Ground-state phase diagram of the lattice gas on the cubic lattice of linked octahedra

The infinite cubic lattice of linked octahedra consists of the integer points (x, y, z) with exactly two coordinates divisible by 3, with metric R² = x² + y² + z². Each site has an occupation n = 0 or 1, and H = Σ V nᵢnⱼ + Σ W nᵢnⱼnₖ − Σ μ nᵢ, counting each pair once, with couplings labelled by symmetry class. W acts on every image of the triangle (1,0,0), (2,0,0), (0,1,0) (4 per site).

class | R² | example | pairs per site
1 | 1 | (1,0,0) to (2,0,0) | 1/2
2 | 2 | (1,0,0) to (0,1,0) | 2

Bound the ground-state energy per site, E₀, for all real V₁, V₂, W and μ.

With spatial averages θ = ⟨n⟩, P = ⟨nᵢnⱼ⟩ and T = ⟨nᵢnⱼnₖ⟩, the energy per site is E = −μθ + (1/2)V₁P₁ + 2V₂P₂ + 4WT. An inequality that holds in every state of a small cluster can be averaged over all the cluster's symmetry images. That makes it a linear constraint on these moments in any configuration, periodic or not. Below, a, b, c, … are the values on a cluster's sites, in order, and brackets give the classes of their pairs.

On the pair a (1,0,0), b (0,1,0) [in class 2], L₁ = ⟨(1−a)(1−b)⟩ = 1 − 2θ + P₂ ≥ 0.
On (1,0,0), (2,0,0) [in class 1], L₂ = ⟨(1−a)(1−b)⟩ = 1 − 2θ + P₁ ≥ 0.
On the triangle a (1,0,0), b (2,0,0), c (0,1,0) [ac in class 2; abc in T], L₃ = ⟨ac(1−b)⟩ = P₂ − T ≥ 0.
On (1,0,0), (2,0,0), (0,1,0) [ab in class 1; abc in T], L₄ = ⟨ab(1−c)⟩ = P₁ − T ≥ 0.
On (1,0,0), (2,0,0), (0,1,0) [ab in class 1; ac in 2; abc in T], L₅ = ⟨a(1−b)(1−c)⟩ = θ − P₁ − P₂ + T ≥ 0.
On (1,0,0), (0,1,0), (0,0,1) [all pairs in class 2], the integer N = a+b+c has ⟨N⟩ = 3θ and ⟨N²⟩ = 3θ + 6P₂, so (N−1)(N−2) ≥ 0 gives L₆ = 1 − 3θ + 3P₂ ≥ 0.
On the tetrahedron a (1,0,0), b (2,0,0), c (0,1,0), d (0,0,1) [ab in 1; cd in 2; abc, abd in T], L₇ = ⟨abcd + a(1−b)(1−c)(1−d) + (1−a)(1−c)(1−d)⟩ = 1 − 2θ − P₁ + P₂ + 2T ≥ 0.
On the tetrahedron a (1,0,0), b (2,0,0), c (0,1,0), d (0,0,1) [ab in 1; ac, ad, cd in 2; abc, abd in T], L₈ = ⟨ab(1−c)(1−d) + acd(1−b) + (1−a)(1−c)(1−d)⟩ = 1 − 3θ + P₁ + 3P₂ − 2T ≥ 0.
On a (1,0,0), b (2,0,0), c (0,1,0), d (3,1,0), e (0,2,0), f (3,2,0), g (1,3,0), k (2,3,0), add these lines, whose means follow the arrows:
  −(ab + ce + df + gk) → −4P₁
  −(ac + bd + eg + fk) → −4P₂
  abc + abd + ace + bdf + ceg + dfk + egk + fgk → 8T
Over 2⁸ states the least sum is −2, so L₉ = 1 − 2P₁ − 2P₂ + 4T ≥ 0.

These, with the obvious T ≥ 0, enclose a polytope with 12 vertices. As E is linear, its least value at a vertex bounds E₀ from below.

vertex | k with Lₖ = 0 | θ | P₁ | P₂ | T | E
I | 1, 2, 3, 4, 5, 8 | 1 | 1 | 1 | 1 | (V₁ + 4V₂ + 8W − 2μ)/2
II | 1, 3, 5, 6, 7, 8 | 2/3 | 2/3 | 1/3 | 1/3 | (V₁ + 2V₂ + 4W − 2μ)/3
III | 3, 5, 6, 7 | 1/3 | 1/3 | 0 | 0 | (V₁ − 2μ)/6
IV | 3, 4, 5 | 0 | 0 | 0 | 0 | 0
V | 1, 2, 6, 7, 8 | 2/3 | 1/3 | 1/3 | 1/6 | (V₁ + 4V₂ + 4W − 4μ)/6
VI | 2, 7, 9 | 7/12 | 1/6 | 1/3 | 0 | (V₁ + 8V₂ − 7μ)/12
VII | 2, 4, 5, 9 | 1/2 | 0 | 1/2 | 0 | (2V₂ − μ)/2
VIII | 2, 4, 6, 8 | 1/2 | 0 | 1/6 | 0 | (2V₂ − 3μ)/6
IX | 3, 4, 6, 8 | 1/3 | 0 | 0 | 0 | −μ/3
X | 1, 2, 5, 7, 9 | 3/4 | 1/2 | 1/2 | 1/4 | (V₁ + 4V₂ + 4W − 3μ)/4
XI | 5, 7, 9 | 1/2 | 1/4 | 1/4 | 0 | (V₁ + 4V₂ − 4μ)/8
XII | 2, 6, 7 | 5/9 | 1/9 | 2/9 | 0 | (V₁ + 8V₂ − 10μ)/18

Periodic structures realize these:
I: the full lattice.
II: vacancies only where z ≡ 1, 2 mod 3 (6-site cell, space group P4/mmm).
III: particles only where x ≡ 1, 2 mod 3 (6-site cell, space group P4/mmm).
IV: the empty lattice.
V: vacancies only at (0,0,−1), (2,0,0), (0,0,1), (1,0,3), with periods (3,3,0), (3,0,3), (0,3,3) (12-site cell, space group I4/mcm).
VI: vacancies only where 2x + 3y + 3z ≡ 0, 4 mod 6 (12-site cell, space group P4mm).
VII: particles only where x + y + z ≡ 0 mod 2 (12-site cell, space group Fm-3m).
VIII: particles only where x + 3y + z ≡ 0, 1, 5 mod 6 (12-site cell, space group I4/mmm).
IX: particles only at (0,0,−1), (2,0,0), (0,0,1), (1,0,3), with periods (3,3,0), (3,0,3), (0,3,3) (12-site cell, space group I4/mcm).
X: vacancies only at (0,0,−1), (3,1,0), (1,3,0), (0,0,1), (2,0,3), (0,2,3), with periods (3,3,3), (3,−3,3), (−3,3,3) (24-site cell, space group Im-3m).
XI: particles only at (0,0,−1), (0,3,−1), (0,−1,0), (3,−1,0), (−1,0,0), (1,0,0), (0,1,0), (3,1,0), (3,2,0), (3,4,0), (0,0,1), (0,3,1), (0,3,2), (3,3,2), (−1,0,3), (1,0,3), (2,0,3), (4,0,3), (3,2,3), (2,3,3), (4,3,3), (3,4,3), (0,3,4), (3,3,4), with periods (6,0,0), (0,6,0), (0,0,6) (48-site cell, space group Pm-3n).

No structure was found for XII, so the bounds do not meet everywhere. At μ = 3, V₁ = 0, V₂ = 1, W = 1, for example, XII and VIII give −11/9 ≤ E₀ ≤ −7/6, a gap of 1.3% of the range of the realized vertices' energies, −7/6 to 3. A structure found away from the vertices narrows this gap. A realized vertex is a ground state wherever no adjacent vertex (in brackets) is lower, for example:
IX: 3V₁ + 12V₂ + 24W ≥ 4μ (I), V₁ + 2V₂ + 4W ≥ μ (II), V₁ ≥ 0 (III), μ ≥ 0 (IV), 2V₂ ≥ μ (VIII).
X: V₁ + 4V₂ + 12W ≥ μ (I), V₁ + 4W + μ ≥ 4V₂ (II), μ ≥ V₁ + 4V₂ + 4W (V), μ ≥ V₁ + 2V₂ + 6W (VI), μ ≥ V₁ + 4W (VII), 2μ ≥ V₁ + 4V₂ + 8W (XI).
XI: V₁ + 4μ ≥ 12V₂ (III), 4V₂ ≥ V₁ + 2μ (VI), 4V₂ ≥ V₁ (VII), V₁ + 4V₂ + 8W ≥ 2μ (X).

The last table starts from the box in which each moment has its own range, and admits the Lₖ by cluster size. It counts the region's vertices and those that a structure realizes. The searches whose results were kept took 0.1 s, with candidate clusters and inequalities already listed.

inequalities | vertices | realized | relative volume
none | 16 | 2 | 189
up to 2 sites | 16 | 2 | 126
up to 3 sites | 9 | 7 | 1.12
up to 4 sites | 11 | 9 | 1.004
up to 8 sites | 12 | 11 | 1.000